Weighted clusters for the transverse-field Ising antiferromagnet on the J₁–J₂ body-centred cubic lattice, J = (1, 0.4), h = 2.5

Spins 1/2 with Pauli matrices X, Y, Z sit on the infinite J₁–J₂ body-centred cubic lattice. Its 3D cell has one site (A), and A(1,0,0) is A shifted by (1,0,0) cells. Each cell's seven bonds form two symmetry classes:
class 1, J₁ = 1: A–A(1,0,0), A–A(0,1,0), A–A(0,0,1), A–A(1,1,1) (first neighbours, making a connected net)
class 2, J₂ = 0.4: A–A(1,1,0), A–A(1,0,1), A–A(0,1,1) (second neighbours, making separate nets)
H = Σ J ZᵢZⱼ − h Σ Xᵢ counts each bond once, with h = 2.5. Bound the ground-state energy per site, e.

Bounds are rounded outwards (lower ones down, upper ones up). Gaps and percentages come from the printed numbers.

Let z₁, z₂ be the means of ⟨ZZ⟩ over each class and x that of ⟨X⟩ over the sites. Then e = 4z₁ + 1.2 z₂ − 2.5 x. A site's X term anticommutes with its half of its bonds, of norm 5.2. Their squares add, so e ≥ −√(2.5² + 5.2²) ≥ −5.7698.

Any state bounds e from above. These repeat a unit along the given cell vectors, perhaps with commuting or disjoint gates on top, so that interval arithmetic can evaluate them on the infinite lattice.
optimized unit | repeated by | e ≤
two unentangled spins | (1,1,0) (1,0,1) (0,1,1) | −3.3580
two spins with 14 commuting gates exp(−iθSᶻSᶻ), one a bond, in local axes | (1,1,0) (1,0,1) (0,1,1) | −3.3672
one 16-site cluster | (2,2,0) (2,0,2) (0,2,2) | −3.3622
one 16-site cluster joined by four 4-site gates | (2,2,0) (2,0,2) (0,2,2) | −3.3644

For Anderson's cluster bound, spread one cell's total couplings, 4 for z₁, 1.2 for z₂ and −2.5 for x, over the matching terms in a cluster, to make an operator W. Averaged over its symmetry copies, ⟨W⟩ = e in the ground state, so e ≥ λ for its lowest eigenvalue λ. The weights can be tuned, and other terms added with weights that cancel over equivalent places, since neither changes that average. These are six of 50 clusters tried with tuned weights, each the best trade-off of bound and simplicity in its size range, except IV, picked as a weaker contrast:
I, a class-2 square with one of its 34 neighbours: A, A(1,1,0), A(1,0,−1), A(0,−1,−1), A(0,0,−1)
II, A with six of its 14 neighbours: A, A(0,−1,0), A(0,0,−1), A(1,1,1), A(0,1,0), A(0,0,1), A(−1,−1,−1)
III, A with eight of its 14 neighbours: A, A(1,0,0), A(−1,0,0), A(0,1,0), A(0,−1,0), A(0,0,1), A(0,0,−1), A(1,1,1), A(−1,−1,−1)
IV, a class-2 bond with eight of its 22 neighbours: A, A(1,1,0), A(−1,0,0), A(0,−1,0), A(0,0,1), A(2,1,0), A(1,2,0), A(1,1,−1), A(−1,−1,−1), A(2,2,1)
V, a class-2 square with six of its 34 neighbours and one further site: A, A(1,1,0), A(1,0,−1), A(0,−1,−1), A(0,0,−1), A(1,0,0), A(−1,0,−2), A(−1,0,−1), A(0,1,−1), A(0,0,−2), A(−1,−1,−2)
VI, a class-2 square with ten of its 34 neighbours: A, A(1,1,0), A(1,0,−1), A(0,−1,−1), A(1,0,0), A(0,0,−1), A(0,1,0), A(0,−1,0), A(2,1,0), A(1,1,1), A(1,1,−1), A(1,−1,−1), A(−1,−1,−1), A(0,−1,−2)

The table has certified lower bounds on e, with the number of free weights in brackets. The gap is from a row's best bound to the best trial state's energy, relative to that energy's magnitude, 3.3672.
cluster | sites | bonds by class | equal weights | tuned weights | added pair terms | added three-site terms | gap | seconds
I | 5 | 4+4 | −3.8018 | −3.4523 (1) | none free | none free | 2.5% | 0.1
II | 7 | 6+6 | −3.8235 | −3.3962 (1) | none free | none free | 0.86% | 0.3
III | 9 | 8+12 | −3.8427 | −3.3779 (1) | none free | none free | 0.32% | 0.7
IV | 10 | 8+9 | −3.9325 | −3.4490 (2) | −3.4445 (4) | none free | 2.3% | 1
V | 11 | 16+14 | −3.5846 | −3.3753 (5) | −3.3730 (14) | −3.3714 (64) | 0.12% | 12
VI | 14 | 24+17 | −3.5353 | −3.3787 (6) | −3.3737 (20) | not run | 0.19% | 32
On V, tuned weights close 96% of the gap from −3.5846, added pair terms 1.1% and added three-site terms 0.74%. The 9 sites of III beat the 10 of IV by 0.0666.

Number the sites of III from 1 to 9. Each row's terms share its weight evenly.
for | terms | equal weight | mean in a ground state of that W | tuned weight
z₁ | 1–2, 1–3, 1–4, 1–5, 1–6, 1–7, 1–8, 1–9 | 4 | −0.679 | 4
z₂ | 2–5, 2–7, 2–8, 3–4, 3–6, 3–9, 4–7, 4–8, 5–6, 5–9, 6–8, 7–9 | 1.2 | 0.440 | 1.2
x | 1 | −5/18 | 0.152 | −1.9
x | 2, 3, 4, 5, 6, 7, 8, 9 | −20/9 | 0.725 | −0.6
Equal weights let x be 0.152 on site 1 but 0.725 on the equivalent site 2. Tuning gives these two terms the weights −1.9 and −0.075, and both means become 0.486 in a mixture of the tuned W's lowest states. With these rounded weights, interval Cholesky factorization proves W ≥ −3.3782, so e ≥ −3.3782. The table's −3.3779 comes from a separate certificate, with the weights tuned to seven decimals.

The best lower bound is the table's entry for V with added three-site terms, whose certificate isn't printed. So −3.3714 ≤ e ≤ −3.3672, which is 0.0092 to 0.0134 below the unentangled state's −3.3580.
uncertified mean | optimum of cluster V | best trial state | difference × coefficient in e
z₁ | −0.7782 | −0.7885 | −0.0412
z₂ | 0.7678 | 0.7827 | 0.0179
x | 0.4719 | 0.4609 | 0.0275
The last column adds up to 0.0042, which is cluster V's gap.

Retuning cluster V, without added terms, at other values of h gives these bounds, beside its uncertified means:
h | e ≥ | z₁ | z₂ | x
1 | −2.8897 | −0.97 | 0.97 | 0.18
1.5 | −3.0030 | −0.93 | 0.92 | 0.27
2 | −3.1638 | −0.86 | 0.86 | 0.37
3 | −3.6449 | −0.64 | 0.60 | 0.61
3.5 | −3.9841 | −0.45 | 0.37 | 0.75
4.5 | −4.8295 | −0.20 | 0.05 | 0.91
Used as a trial state at another h, the original ground state has energy e + (−x)(h − 2.5), which can't be below that row's bound. Since e ≤ −3.3672, h = 3 gives x ≤ (−3.6449 + 3.3672)/(−0.5) ≤ 0.556 and h = 2 gives x ≥ (−3.1638 + 3.3672)/0.5 ≥ 0.406.